Combining N-representability conditions on a budget: the valence electrons of CoH₂⁺ with its Co–H2 and Co–H3 bonds stretched to 1.80 Å

CoH₂⁺, bent to 120°, with its Co–H2 and Co–H3 bonds stretched from 1.55 to 1.80 Å. It lies in the yz plane. We keep 10 electrons in 8 localized ROHF/def2-SVP orbitals of the quintet, and freeze the other 18. Filled in the mean field: 1 = d(Co), 2 = dyz(Co), 3 = σ(H2–Co–H3). Half filled: 4 = dxy(Co), 5 = dxz(Co), 6 = d′(Co), 7 = s(H2) − s(H3). Empty: 8 = σ*(H2–Co–H3).

H = Σ h_pq E_pq + ½ Σ (pq|rs)(E_pq E_rs − δ_qr E_ps), where E_pq = a_p†a_q + b_p†b_q, and a and b annihilate up and down electrons. Our bounds are for this finite model, defined by these rounded integrals, with h_pq = h_qp, (pq|rs) = (qp|rs) = (rs|pq) and all others zero. Repulsion integrals under 5 were replaced by their mean field. All energies are in millihartree.
h11 = −7323, h22 = −7200, h33 = −3760, h44 = −7403, h55 = −7390, h66 = −7354, h77 = −3572, h88 = −3267, h13 = 70, h16 = 1, h18 = −262, h27 = −718, h36 = 397, h38 = 322, h68 = −200
(11|11) = 970, (11|22) = 859, (11|33) = 348, (11|44) = 927, (11|55) = 931, (11|66) = 888, (11|77) = 332, (11|88) = 340, (22|22) = 917, (22|33) = 358, (22|44) = 882, (22|55) = 881, (22|66) = 907, (22|77) = 348, (22|88) = 340, (33|33) = 351, (33|44) = 353, (33|55) = 348, (33|66) = 355, (33|77) = 356, (33|88) = 305, (44|44) = 996, (44|55) = 918, (44|66) = 914, (44|77) = 340, (44|88) = 341, (55|55) = 996, (55|66) = 909, (55|77) = 332, (55|88) = 340, (66|66) = 980, (66|77) = 342, (66|88) = 340, (77|77) = 373, (77|88) = 312, (88|88) = 298
(12|12) = 41, (14|14) = 28, (15|15) = 26, (16|16) = 43, (18|18) = 8, (23|23) = 15, (24|24) = 37, (25|25) = 37, (26|26) = 20, (27|27) = 35, (28|28) = 7, (34|34) = 5, (36|36) = 10, (37|37) = 152, (38|38) = 56, (45|45) = 39, (46|46) = 37, (56|56) = 39, (58|58) = 5, (68|68) = 6, (78|78) = 72
(11|18) = 46, (11|27) = 116, (11|36) = −53, (11|38) = −57, (11|68) = 29, (22|13) = −7, (22|18) = 40, (22|27) = 123, (22|36) = −55, (22|38) = −48, (22|68) = 31, (33|13) = −7, (33|27) = −9, (33|36) = −5, (33|38) = 38, (33|68) = 10, (44|13) = −6, (44|16) = 19, (44|18) = 45, (44|27) = 119, (44|36) = −57, (44|38) = −56, (44|68) = 33, (55|16) = −20, (55|18) = 43, (55|27) = 120, (55|36) = −53, (55|38) = −57, (55|68) = 29, (66|13) = −7, (66|18) = 42, (66|27) = 123, (66|36) = −61, (66|38) = −54, (66|68) = 34, (77|13) = −8, (77|18) = 5, (77|27) = −12, (77|36) = −5, (77|38) = 59, (77|68) = 12, (88|18) = 5, (88|36) = −6, (88|38) = 23, (88|68) = 6
(12|17) = 8, (12|37) = 6, (12|45) = −19, (14|25) = 11, (14|46) = −11, (15|24) = 9, (15|56) = 9, (17|37) = −6, (18|27) = 8, (23|37) = −38, (23|78) = −23, (24|47) = 7, (24|56) = 17, (25|46) = −16, (25|57) = 8, (27|36) = −12, (27|38) = −26, (28|37) = −22, (28|78) = −13, (34|46) = −5, (36|38) = 7, (36|68) = −6, (37|67) = 5, (37|78) = 88, (67|78) = 5

What is the best lower bound on the energy E of the lowest quintet that we can find, if the conditions that we add to P, Q and G may cost 6000 in all? The variational 2-RDM (two-electron reduced density matrix) lower bound, or bootstrap, is a semidefinite program. Its unknowns are the one- and two-body moments (expectation values), and it minimizes ⟨H⟩ under conditions that the true state meets. The moments that it finds, the minimizer, need not be those of any state. They can be taken real, and averaged over spin rotations and the changes of orbitals' signs that leave H unchanged. For an open shell, averaging over rotations makes the program smaller but the bound weaker. We start with the sum rules ⟨N⟩ = 10, ⟨E_pq N⟩ = 10⟨E_pq⟩ and ⟨S²⟩ = 6, and with ⟨O†O⟩ ≥ 0 for every O that removes two electrons (the P condition), adds two (Q) or moves one (G).

For orbital 1, say, α1 = a1†a1, β1 = b1†b1, n1 = E11, m1 = 2 − n1, q1 = n1 − 1, S1 is its spin, and z1, s1 and d1 project on zero, single and double occupation. A configuration lists the number of electrons in each orbital. The upper bound comes from a truncated configuration-interaction (CI) trial state, here CI in the configurations 22211110, 22111111 and 11222110, at −35657.489. Its main configurations, with their weights rounded down, are 22211110 95.7%, 22111111 4.0%, 11222110 0.12%. We build several such states with the help of full CI, which is affordable here, and pick one with a small error. Full CI also guides the search, by showing how much is left to gain. Numbers are computed in floating point unless they are called proved. Proved bounds are rounded outwards. Unproved energies and gains can be off by 1 in their last digit, as we round them so that they add up. Working uses the printed numbers, an expectation value given without working uses the unrounded moments, and a 0 may be a small number rounded.

P, Q and G give −35706.192, which leaves a gap of 48.703. We show a few of the moments, rounded, in units of 10⁻³. We mostly pick ones that differ a lot from the trial state's, or that a test below depends on.
moment | meaning | trial state | minimizer
d8 | σ*(H2–Co–H3) doubly occupied | 0 | 44
m1 | holes in d(Co) | 1 | 627
m2 | holes in dyz(Co) | 1 | 478
m1q5 | holes in d(Co) times excess electrons in dxz(Co) | 1 | 417
S4·S8 | spin correlation of dxy(Co) and σ*(H2–Co–H3) | 6 | 21
S7·S8 | spin correlation of orbital 7 and σ*(H2–Co–H3) | −25 | −38
E72 | an electron from dyz(Co) to orbital 7 | 0 | −115
Against the trial state, the minimizer changes the terms of H that move no electrons by +65.14. Among the others, it saves most on moving an electron from dyz(Co) to orbital 7 (−14.48), then a pair from σ(H2–Co–H3) to σ*(H2–Co–H3) (−14.21), then an electron from d(Co) to d′(Co) (−12.37).

Erdahl's T1 condition is ⟨O†O + OO†⟩ ≥ 0 for any sum O of products of three annihilators. The three-body terms cancel. T2 is like T1, but for products of a creator followed by two annihilators. The negative eigenvalues of the whole T1 matrix, over spin orbitals, add up to −519 in those units, with most weight on products of the orbitals 378 (19%), 678 (9%), 368 (7%) and 348 (7%). Those of T2 add up to −3508, led by 8†78 (4%), 8†38 (4%), 8†28 (2%) and 8†48 (2%).

To find the numbered tests, we scan thousands of simple inequalities at the minimizer, and pick a few that it breaks, favouring short ones with a large estimated gain.

(1) W = S7·S8 − S4·S8 vanishes unless σ*(H2–Co–H3) has an unpaired electron. If only orbital 7 has one too, W ≥ −¾, and if only 4 has, W ≥ −¼. If both have, W is 0 in the quartet and ±½√3 in the doublets. So, rounding down, W ≥ −⅞ s8.
⟨⅞ s8 + S7·S8 − S4·S8⟩ = ⅞(16) + (−38) − 21 = −45, which is impossible. The trial state gives 4.5.

(2) X = β7 + β8 − α8 takes integer values, so X(X − 1) ≥ 0.
⟨½X(X − 1)⟩ = ⟨α8 − β7α8 + β7β8 − α8β8⟩ = 52 − 33 + 8 − 44 = −17, which is impossible. The trial state gives 3.8. Mixing in 17/20.8 ≈ 82% of the trial state would repair it, so alone it can close at most that much of the gap.

(3) X = q4 + q5 − m1, the electrons in d(Co), dxy(Co) and dxz(Co) less 4, takes integer values, so X² ≥ X.
⟨X⟩ = ⟨q4 + q5 − m1⟩ = 377 + 426 − 627 = 176
⟨X²⟩ = ⟨2 + m1 + 2 z1 − s4 − s5 − 2 m1q4 − 2 m1q5 + 2 q4q5⟩ = 2000 + 627 + 2(1) − 623 − 573 − 2(374) − 2(417) + 2(111) = 73
⟨½X(X − 1)⟩ = ½(73) − ½(176) = −51.5, which is impossible. The trial state gives 0.

(4) The spin of dxy(Co) can couple to σ*(H2–Co–H3) only while that holds one electron, and S4·S8 is −¾ in a singlet and ¼ in a triplet. So S4·S8 ≤ ¼ s8.
⟨¼ s8 − S4·S8⟩ = ¼(16) − 21 = −17, which is impossible. The trial state gives 3.9.

Braces limit O to some orbitals. Three sets in braces give the orbitals for each of O's three factors. Doublet or quartet limits O to that spin. We can ask that a few orbitals have a positive reduced density matrix, with only the electron numbers and spins that the other orbitals can complete. Its higher moments are new unknowns, shared with any other condition on those orbitals.
A condition's cost is its number of Lagrange multipliers: one for an equation or inequality, and r(r + 1)/2 for each spin block with r rows, which makes 6304 for P, Q and G. Its least eigenvalue is that of its matrix at the current minimizer, in the moments' units, with a row for each distinct product of operators. Its gain is the rise in the bound when we add it and solve again. A density matrix has a row for each allowed state. Higher moments are chosen to make the least eigenvalue as large as possible, even where kept conditions share them.
These are the candidates, each tried on its own. Some come from the tests. The others are of types drawn at random, with any orbitals picked from many choices for a large estimated gain, at this minimizer or at the one with another candidate added.
condition | cost | least eigenvalue | gain
(a) (2) alone | 1 | – | 0.975
(b) (3) for every choice of orbitals | 56 | – | 1.032
(c) density matrix of {3,6,7,8} | 437 | −1.7 | 4.766
(d) T1 on {2,3,4,7,8} | 875 | −21 | 3.846
(e) T1 on {1,2,3,7,8} | 875 | −22 | 4.702
(f) doublet T2 on {1,2,5,6}†{2,4}{1,2,5,6} | 1830 | −45 | 2.887
(g) T2 on {1,3,4,5}†{2,4,6}{4,5,6} | 1896 | −65 | 4.928
(h) T1 on {3,7}{1,2,7,8}{2,3,4,6,8} | 2046 | −23 | 5.820

Do the gains add? We try some pairs.
conditions | cost | sum of their gains | gain together
(a) and (b) | 57 | 2.007 | 1.997
(a) and (d) | 876 | 4.821 | 3.846
(a) and (f) | 1831 | 3.862 | 3.825
(a) and (g) | 1897 | 5.903 | 5.879
(b) and (d) | 931 | 4.878 | 5.018
(c) and (d) | 1312 | 8.612 | 6.491
(d) and (e) | 1750 | 8.548 | 4.930
(d) and (f) | 2705 | 6.733 | 7.130
(d) and (g) | 2771 | 8.774 | 9.271
(e) and (g) | 2771 | 9.630 | 9.894
(e) and (h) | 2921 | 10.522 | 6.027
(g) and (h) | 3942 | 10.748 | 11.136
Of these pairs, (e) and (h) overlap most, by 4.495. (d) and (g) help each other most, by 0.497.

These are all the combinations that fit the budget and leave no room for another candidate.
conditions | cost | sum of their gains | gain together
(a), (b), (c), (d), (e), (f) and (g) | 5970 | 23.136 | 14.139
(a), (b), (c), (d), (e) and (h) | 4290 | 21.141 | 9.127
(a), (b), (c), (d), (f) and (h) | 5245 | 19.326 | 11.254
(a), (b), (c), (d), (g) and (h) | 5311 | 21.367 | 13.049
(a), (b), (c), (e), (f) and (h) | 5245 | 20.182 | 11.471
(a), (b), (c), (e), (g) and (h) | 5311 | 22.223 | 13.246
(a), (b), (d), (e), (f) and (h) | 5683 | 19.262 | 9.721
(a), (b), (d), (e), (g) and (h) | 5749 | 21.303 | 11.384
(a), (b), (f), (g) and (h) | 5829 | 15.642 | 12.262
We keep (a), (b), (c), (d), (e), (f) and (g). Adding up the separate gains would have made the same choice.

The gap is now 34.564. What is still wrong with the minimizer?
moment | meaning | trial state | minimizer
m1 | holes in d(Co) | 1 | 667
m2 | holes in dyz(Co) | 1 | 422
s4 | dxy(Co) singly occupied | 999 | 629
m2q7 | holes in dyz(Co) times excess electrons in orbital 7 | 0 | 77
E61 | an electron from d(Co) to d′(Co) | 0 | 16
Against the trial state, the minimizer changes the terms of H that move no electrons by +67.42. Among the others, it saves most on moving an electron from d(Co) to d′(Co) (−14.08), then an electron from dyz(Co) to orbital 7 (−13.59), then a pair from σ(H2–Co–H3) to σ*(H2–Co–H3) (−12.39).

The negative eigenvalues of T1 add up to −78, led by 578 (15%), 358 (15%), 138 (15%) and 378 (10%). Those of T2 add up to −1629, led by 1†26 (2%), 4†38 (2%), 5†37 (2%) and 4†15 (2%).

(5) X = m2 − q7, or 3 less the electrons in dyz(Co) and orbital 7, takes integer values, so X² ≥ X.
⟨X⟩ = ⟨m2 − q7⟩ = 422 − 43 = 379
⟨X²⟩ = ⟨1 + m2 + 2 z2 − s7 − 2 m2q7⟩ = 1000 + 422 + 2(1) − 932 − 2(77) = 338
⟨½X(X − 1)⟩ = ½(338) − ½(379) = −20.5, which is impossible. The trial state gives 0.

(6) While dxy(Co) holds one electron, the other orbitals have spin 3/2 or 5/2, to make 2 in all. Then S4·S = ½(S² + S4² − (S − S4)²) is 3/2 or −1. So S4·S ≤ (3/2) s4.
⟨S4·S⟩ = ⟨¾ s4 + S1·S4 + S2·S4 + S3·S4 + S4·S5 + S4·S6 + S4·S7 + S4·S8⟩ = ¾(629) + 85 + 74 + 35 + 57 + 94 + 137 + 14 ≈ 968
⟨(3/2) s4 − S4·S⟩ = (3/2)(629) − 968 = −24.5, which is impossible. The trial state gives 0.1.

T2′ extends T2 by letting each of its two squares add its own single annihilators, on any of the same orbitals, to O.
Leaving out each addition in turn would lose 0.000, 0.000, 2.984, 0.162, 0.961, 1.260 and 2.972. So (3) for every choice of orbitals, for one, could now be dropped. For comparison, P, Q and G would leave 41.629 with all of T1 at a cost of 15792, or 18.169 with all of T2′ at a cost of 164856.

For the member of the multiplet with Sz = S, which S₊ annihilates, instead of the average over rotations, P, Q and G alone would cost 18200 and leave an energy gap of 12.483.

For the conditions that we kept, the Lagrange multipliers write H as a constant plus terms with nonnegative expectation values (a sum-of-squares certificate, too long to print). Rounding them and the trial state, checking in exact arithmetic and rounding the result outwards proves −35692.053 ≤ E ≤ −35657.488.
Evaluating the certificate in the trial state shows where the remaining gap is, rounded so as to add up: 3.692 in P, 4.290 in Q, 17.649 in G, 2.065 in the density matrix of {3,6,7,8}, 0.180 in T1 on {2,3,4,7,8}, 2.104 in T1 on {1,2,3,7,8}, 3.675 in doublet T2 on {1,2,5,6}†{2,4}{1,2,5,6} and 0.909 in T2 on {1,3,4,5}†{2,4,6}{4,5,6}. The other conditions have under 0.001 each. Full CI gives −35668.134, so 10.645 of the gap is the trial state's own error.